Rydberg blockade on a 10-site fragment of the face-centred cubic lattice, at detuning Δ = 0

Among 10 atoms, the blockaded pairs are 1–4, 1–5, 2–6, 2–7, 3–4, 3–7, 3–8, 4–5, 4–8, 4–9, 5–9, 6–7, 6–10, 7–8, 7–10. No such pair may be doubly excited. In units of half the Rabi frequency, H = −Σ σˣᵢ − Δk on the allowed configurations, where k counts excited atoms and Δ = 0. Bound the lowest energy E₀.

Bounds, including those on Hψ/ψ, ⟨k⟩ and the cliques' levels, are rounded outwards (lower ones down, upper ones up). Widths come from the printed bounds.

Keeping the blockade only inside the cliques {1,5}, {2,6,7}, {3,4,8}, {9}, {10} enlarges the space, which can only lower the energy. Each clique is then a superatom whose drive grows as √size, with lowest level −√3 > −1.733, −√2 > −1.415 and −√1 = −1, so E₀ ≥ −2×1.733 − 1.415 − 2×1 = −6.881.

Off-diagonal elements are ≤ 0, so E₀ ≥ min Hψ/ψ for any ψ > 0 (Barta). The N(k) configurations with k excitations leave at most F(k) atoms free to be excited. Take ψ = 0.71ᵏ. Then Hψ/ψ (last column) is lowest for an excited set that leaves the most free:
k | N | such a set | its free atoms | F | −k/0.71 − 0.71F ≥
0 | 1 | {} | {1…10} | 10 | −7.1
1 | 10 | {1} | {2,3,6…10} | 7 | −6.38
2 | 30 | {1,9} | {2,3,6,7,8,10} | 6 | −7.08
3 | 30 | {1,2,9} | {3,8,10} | 3 | −6.36
4 | 13 | {1,2,9,10} | {3,8} | 2 | −7.06
5 | 2 | {1,2,3,9,10} | {} | 0 | −7.05
So this ψ gives E₀ ≥ −7.10. From above, ψ = 0.65ᵏ weights the rows by N×0.4225ᵏ ≈ 1, 4.23, 5.36, 2.26, 0.414, 0.0269. The unrounded weights give ⟨k⟩ ≥ 1.770, so E₀ ≤ −(2/0.65)⟨k⟩ ≤ −5.44.

Now let ψ be any function of k. Barta gives E₀ ≥ −6.73 if every ratio r(k) = ψ(k+1)/ψ(k) has F(k)r(k) ≤ 6.73 − k/r(k−1). Rounding each down:
  r(0) = 6.73/10 → 0.673
  r(1) = (6.73 − 1/0.673)/7 → 0.749
  r(2) = (6.73 − 2/0.749)/6 → 0.676
  r(3) = (6.73 − 3/0.676)/3 → 0.764
  r(4) = (6.73 − 4/0.764)/2 → 0.747
and finally 6.73 − 5/0.747 ≈ 0.037 ≥ 0. This is a tridiagonal eigenproblem with squared off-diagonals (k+1)F(k) = 10, 14, 18, 12, 10. Rayleigh's upper bound replaces F(k) by its mean (k+1)N(k+1)/N(k), giving 10, 2²×30/10 ≈ 12.0, 3²×30/30 ≈ 9.00, 4²×13/30 ≈ 6.93, 5²×2/13 ≈ 3.85.

Or each excited atom brings its own factor:
atoms | neighbours | factor | true occupation ≈
1, 2, 9, 10 | 1: {4,5} | 0.85 | 0.38
3, 8 | 3: {4,7,8} | 0.67 | 0.23
5, 6 | 5: {1,4,9} | 0.42 | 0.07
4, 7 | 4: {1,3,5,8,9} | 0.32 | 0.02
Of the 86 configurations, none is worse than the first of these three:
  {3,5,6} excited, none free: −1/0.67 − 2/0.42 ≥ −6.255
  {4,7} excited, none free: −2/0.32 ≥ −6.250
  {1,3,6,9} excited, none free: −2/0.85 − 1/0.67 − 1/0.42 ≥ −6.227
So E₀ ≥ −6.255, against −7.10 with one factor.

Barta's and Rayleigh's bounds, each optimized separately, with parameters counted after symmetry and widths relative to the 5.7819 that driving provably gains:
  ψ(k), from the two tridiagonal eigenvalues (5 parameters): [−6.7274, −5.4925], 21%
  a factor per excited atom (4 parameters): [−6.2169, −5.7703], 7.7%
  × a function of k (8 parameters): [−6.0683, −5.7747], 5.1%
  × a factor per free atom (11 parameters): [−5.7964, −5.7819], 0.25%
  × second-neighbour pair factors (13 parameters): [−5.7847, −5.7819], 0.048%
  eigenvector (all 86 configurations): [−5.7820, −5.7819]

Eigenvectors also give E₀ ≥ −5.2856 at Δ = −0.25 and −6.3548 at 0.25. By concavity in Δ, the ground state's ⟨k⟩ lies between 4(5.7819 − 5.2856) = 1.9852 and 4(6.3548 − 5.7819) = 2.2916.